Free energy of a mixed-spin Heisenberg cluster of five sites

Quantum spins a, c of size 3/2 and b, d, e of size 1/2 have H = ΣJ S·S′ = a·b + a·e + b·c + c·d − a·c. With ħ and Boltzmann's constant 1, bound F = −T ln Z at T = 2.

Bounds are rounded outwards (lower ones down, upper ones up), and the gaps between them come from the printed numbers.

There are 4² × 2³ = 128 states. With X = S(S + 1) = 15/4 and 3/4, the means mₙ of Hⁿ over them are m₁ = 0, m₂ = ΣJ²XX′/3 = (4×(3/4)×(15/4) + (15/4)²)/3 = 135/16 and, with one triangle, abc, m₃ = (2/3)ΣΠ(JX) − ΣJ³XX′/6 = (2/3)(−675/64) − (−45/16)/6 = −105/16. Exact integer traces give the next ones as 42405/256, −41985/128, 17975355/4096, −58125795/4096.

Adding angular momenta, b·(a + c) ≥ −2, −a·c ≥ −9/4, a·e ≥ −5/4 and c·d ≥ −5/4, so H ≥ −27/4. Likewise a·(b + e) ≤ 3/2, −a·c ≤ 15/4 and c·(b + d) ≤ 3/2, so H ≤ 27/4.

Z/128 is the mean over the spectrum of φ(x) = exp(−(1/2)x), whose derivatives alternate in sign. A Gauss, Radau or Lobatto rule replaces the spectrum by a few weighted nodes with the same first K moments. It fixes none, one or both of those two ends as nodes, and the others are the roots of an orthogonal polynomial. By Hermite's remainder it overestimates Z if it has a node at −27/4, and otherwise underestimates it.
K = 2: Radau gives (5/32) φ(−27/4) + (27/32) φ(5/4) ≈ 4.566 + 0.452, so F ≥ −12.931.
   Radau gives (27/32) φ(−5/4) + (5/32) φ(27/4) ≈ 1.57633 + 0.00535, so F ≤ −10.621.
K = 3: Lobatto gives (565/5486) φ(−27/4) + 0.8154 φ(35/198) + (425/5206) φ(27/4) ≈ 3.010 + 0.746 + 0.003, so F ≥ −12.353.
   Gauss, from the roots of 144x² + 112x − 1215, gives 0.43365 φ(−3.3195) + 0.5663 φ(2.542) ≈ 2.280 + 0.159, so F ≤ −11.487.
K = 4: Radau, from the roots of 12240x² − 17928x − 68965, gives 0.05627 φ(−27/4) + 0.5345 φ(−1.752) + 0.4092 φ(3.216) ≈ 1.644 + 1.283 + 0.082, so F ≥ −11.908.
   Radau, from the roots of 16272x² + 40104x − 102985, gives 0.314951 φ(−4.03365) + 0.6473 φ(1.569) + 0.03774 φ(27/4) ≈ 2.3667 + 0.2954 + 0.0013, so F ≤ −11.663.
K = 5: Lobatto, from the roots of 2941648x² + 130720x − 17359145, gives 0.043863 φ(−27/4) + 0.43087 φ(−2.4516) + 0.5050 φ(2.407) + 0.02027 φ(27/4) ≈ 1.2819 + 1.4679 + 0.1516 + 0.0007, so F ≥ −11.835.
   Gauss, from the roots of x³ + 1.609x² − 18.38x − 7.017, gives 0.1733 φ(−5.003) + 0.54289 φ(−0.3724) + 0.28385 φ(3.766) ≈ 2.114 + 0.654 + 0.043, so F ≤ −11.771.
K = 6: Radau, from the roots of x³ − 1.01539x² − 14.5355x + 7.77216, gives 0.029677 φ(−27/4) + 0.258843 φ(−3.60896) + 0.4986 φ(0.5254) + 0.2129 φ(4.099) ≈ 0.8673 + 1.5729 + 0.3834 + 0.0274, so F ≥ −11.800.
   Radau, from the roots of x³ + 3.246x² − 14.35x − 17.38, gives 0.1351 φ(−5.327) + 0.4845 φ(−1.044) + 0.3703 φ(3.125) + 0.01011 φ(27/4) ≈ 1.938 + 0.817 + 0.078 + 0.0003, so F ≤ −11.786.

Twenty traces took <0.01 s. Gaps are relative to −T ln 128 − F, which is 2.09 at the last row's midpoint.
K | F ≥ | F ≤ | gap
6 | −11.800 | −11.786 | 0.67%
7 | −11.7959 | −11.7933 | 0.12%
8 | −11.79442 | −11.79400 | 0.020%
9 | −11.794308 | −11.794248 | 0.0029%
10 | −11.7942710 | −11.7942633 | 0.00037%
11 | −11.79426836 | −11.79426736 | 4.8×10⁻⁵%
For the lower bound at K = 6, the bond-by-bond floor −29/4 gives −11.802, and the floor −6.44 from a certified diagonalization gives −11.798.

The susceptibility has χT = tr M²e^(−H/T)/Z, with M = ΣSᶻ. The same rules bound that trace, on the spectrum weighted by M², and it is divided by the opposite bound on Z. The mean of M² over all states is ΣX/3 = 13/4, that of M²H is (2/9)ΣJXX′ = −5/8, and higher powers of H give 1315/64, −2855/128, 342065/1024, −1488905/2048. With K = 12:
T | F ≥ | F ≤ | χT ≥ | χT ≤
8 | −39.357 | −39.356 | 3.271 | 3.272
4 | −20.495 | −20.494 | 3.177 | 3.178
2 | −11.795 | −11.794 | 2.773 | 2.774
1 | −8.335 | −8.334 | 1.993 | 1.994
1/2 | −7.184 | −7.176 | 1.37 | 1.43